Seven quantum particles joined as a network of 15 bonds: bounds from springs

Seven distinguishable particles of mass 1 move in the two-dimensional continuum at zero total momentum. They are bonded along 12, 15, 16, 17, 24, 26, 27, 34, 35, 45, 46, 47, 56, 57, 67, and H = Σpᵢ²/2mᵢ + Σ_bonds v(r), with ħ = 1. Bound the ground-state energy E for v = −1/√r and v = r^(3/2).

Bounds are rounded outwards (lower ones down, upper ones up), and the constants in their formulas in the safe direction. Percentages come from the printed numbers.

If the kinetic energy is at least Σap², with each p conjugate to its bond, then E is at least the sum of the lowest levels e(a) of ap² + v. The naive split divides each particle's 1/2m equally among its bonds. Any springs kr²/2 on the bonds give a split that wastes nothing: if their ground state has ⟨r²⟩ = D on a bond, then a = kD²/2 and p = Σₗ⟨rₗ·r⟩pₗ/⟨r²⟩ (optimized Hall–Post). In the tables D, a and e are rounded down in turn, and sums count each bond of a row. For k = 1 the normal modes' z = ω² solve (z − 6)(z² − 11z + 29)(z³ − 13z² + 51z − 56) = 0, and are 1.84, 4.38, 4.77, 6, 6.39, 6.62, so Σω = ΣD ≈ 13.18.
bonds | naive a | D | a
12 | 1/8 + 1/8 = 1/4 | 0.906228 | 0.410624
15, 24 | 1/8 + 1/10 = 9/40 | 0.883737 | 0.390495
16, 17, 26, 27 | 1/8 + 1/10 = 9/40 | 0.861752 | 0.371308
34, 35 | 1/4 + 1/10 = 7/20 | 1.041343 | 0.542197
45 | 1/10 + 1/10 = 1/5 | 0.826631 | 0.341659
46, 47, 56, 57 | 1/10 + 1/10 = 1/5 | 0.834133 | 0.347888
67 | 1/10 + 1/10 = 1/5 | 0.816496 | 0.333332

For v = −1/√r, scaling gives e(a) ≥ −0.645655/a^(1/3). The best springs obey k ∝ 1/D^(5/4), solved by iteration (0.06 s) and rounded.
bond | naive e | e at k = 1 | tuned k | D | a | e
12 | −1.025 | −0.8687 | 0.83 | 0.97251 | 0.39249 | −0.8819
15 (×2) | −1.062 | −0.8834 | 0.86 | 0.94385 | 0.38306 | −0.8891
16 (×4) | −1.062 | −0.8984 | 0.91 | 0.90488 | 0.37255 | −0.8974
34 (×2) | −0.917 | −0.7918 | 0.56 | 1.32806 | 0.49384 | −0.8169
45 | −1.105 | −0.9236 | 0.93 | 0.88952 | 0.36792 | −0.9011
46 (×4) | −1.105 | −0.9181 | 0.95 | 0.87194 | 0.36113 | −0.9067
67 | −1.105 | −0.9312 | 1 | 0.83624 | 0.34964 | −0.9165
Summing over bonds gives E ≥ −15.861 (naive), −13.3399 (k = 1) and −13.3279 (tuned k). Parabolas α + 0.285 kr²/2 that touch v lie above it, so envelope theory gives Σα + Σω ≤ −16.259 + 12.189 × √0.285, and E ≤ −9.751. A Gaussian with variances sD has ⟨H⟩ ≤ 3.0472/s − 15.678/s^(1/4), so E ≤ −12.787 at s = 0.715. Write it as exp(−ρ²/4s). Any function of this hyperradius ρ sees at most −1.0158∇² − 28.398/√ρ in 12 dimensions, the operator that reproduces those terms, so E ≤ −12.891.
Thus −13.3279 ≤ E ≤ −12.891. Relative to the best upper bound, the three splits fall short by 23%, 3.5% and 3.4%, and the envelope misses by 24%. Tuning the springs closes 3% of the gap left at k = 1.

For v = r^(3/2), scaling gives e(a) ≥ 1.88446 a^(3/7). The best springs obey k ∝ 1/D^(1/4), solved by iteration (0.06 s) and rounded.
bond | naive e | e at k = 1 | tuned k | D | a | e
12 | 1.040 | 1.286827 | 0.97 | 0.915394 | 0.406403 | 1.281141
15 (×2) | 0.994 | 1.259403 | 0.98 | 0.891431 | 0.389378 | 1.257858
16 (×4) | 0.994 | 1.232501 | 0.99 | 0.867216 | 0.372271 | 1.233870
34 (×2) | 1.201 | 1.449620 | 0.94 | 1.068593 | 0.536688 | 1.443289
45 | 0.945 | 1.189318 | 1 | 0.833565 | 0.347415 | 1.197864
46 (×4) | 0.945 | 1.198563 | 0.99 | 0.839210 | 0.348615 | 1.199636
67 | 0.945 | 1.176808 | 1 | 0.819231 | 0.335569 | 1.180186
Summing over bonds gives E ≥ 15.076 (naive), 18.795255 (k = 1) and 18.795509 (tuned k). Parabolas α + 1.68 kr²/2 that touch v lie above it, so envelope theory gives Σα + Σω ≤ 2.825 + 13.055 × √1.68, and E ≤ 19.747. A Gaussian with variances sD has ⟨H⟩ ≤ 3.26359/s + 21.1882 s^(3/4), so E ≤ 18.816 at s = 0.405. Functions of its hyperradius see at most −1.08787∇² + 3.33730 ρ^(3/2) in 12 dimensions, so E ≤ 18.811.
Thus 18.795509 ≤ E ≤ 18.811. Relative to the best upper bound, the three splits fall short by 20%, 0.084% and 0.082%, and the envelope misses by 5.0%. Tuning the springs closes 2% of the gap left at k = 1.